Jaynes–Cummings–Hubbard model on the body-centred cubic lattice at filling 2

Each site of the infinite body-centred cubic lattice holds any number of photons a, and one two-level atom with lowering operator σ, so that n = a†a + σ†σ counts excitations. A site has 8 neighbours.
H = −Σ_⟨ij⟩ K_ij + Σ u_i, with K_ij = a_i†a_j + h.c. and u = −100(a†σ + σ†a).
Bound e, the lowest energy per site at mean density ⟨n⟩ = 2.

Bounds and percentage ranges are rounded outwards (lower ends down, upper ends up). Gaps and other percentages come from the printed numbers.

Anderson's bound writes H as a sum of overlapping cluster Hamiltonians h, each at least its lowest level. A chemical potential handles the density: replacing u by v = u + 42n shifts e by 84. Each h conserves N = Σ n, so small N can be diagonalized (levels at or near the minimum are rounded down, to certified floors). For the tail of large N, h is bounded by a sum of one-site floors, since ±K_ij ≤ n_i + n_j, and a tangent to the lower polariton, −100√n, gives u ≥ −103 − (2500/103)n.
A bond has h = −K₁₂ + (1/8)(v₁ + v₂). For N = 0…7 the lowest levels are 0, −7.76, −14.696, −16.015, −16.5719, −16.553, −16.124, −15.382. For whole n the floor is (501/412)n − 12.875 ≥ 1.2n − 12.875 on each end, so h ≥ 1.2N − 25.75, which is at least −16.15 from N = 8 on. So e ≥ −84 + 4 × (−16.5719) ≥ −150.288.

Trial states bound e from above. The best Gutzwiller product of one-site states that was found has probabilities P(0), P(1), … ≈ 0.002, 0.276, 0.484, 0.199, 0.035, 0.004, <0.001, … with |⟨a⟩| = 1.13 and |⟨σ⟩| = 0.40. From its unrounded amplitudes, on-site energy −138.333 and hopping −10.241 give e ≤ −148.574. Products of clusters of 2 sites, holding 1/8 of the bonds, give −148.583. Those of 3 sites, holding 1/6 of the bonds, give −148.586.

In the table, a cluster's bonds first have equal weights within a class, each with its share of its ends. Then each u, n and bond gets its own weight. The chemical potential is optimized for every entry. Sectors up to the listed N are certified one by one, on symmetric states, which hold the lowest level by Perron–Frobenius. An asterisk means that the tail's floor is reached, so a higher N could do better. Gaps from the reweighted bounds to −148.586 are relative to T = 10.2, the size of the hopping energy in the cluster product.
clusters | sites | N ≤ | states in the largest sector | e ≥ (equal) | e ≥ (reweighted) | gap | seconds
bonds | 2 | 18 | 37 | −150.288 | −150.288 | 17% | 0.09
pairs of adjacent bonds | 3 | 16 | 529 | −149.678 | −149.657* | 11% | 1
4-rings | 4, 4 | 16 | 1517 | −149.404 | −149.404 | 8.0% | 2

For the 4-rings, leaving the weights of n, of u or of the bonds unoptimized gives −149.404, −149.404 or −149.404. With all weights free, also making equivalent sites agree on every P(n) up to n = 5 adds nothing visible. Thus −149.404 ≤ e ≤ −148.586, and the Gutzwiller bound is too high by 0.11% to 8.2% of T.

With the hopping scaled by s, using reweighted 4-rings:
s | e ≥ | Gutzwiller e ≤
1/4 | −142.234 | −141.748
1/2 | −144.314 | −143.699
3/4 | −146.789 | −146.062
5/4 | −152.096 | −151.171
3/2 | −154.842 | −153.828
2 | −160.454 | −159.279
As e is concave in s, the true hopping energy at s = 1 is at least (−160.454 + 148.586)/1 = −11.868 and at most (−148.586 + 144.314)/0.5 = −8.544.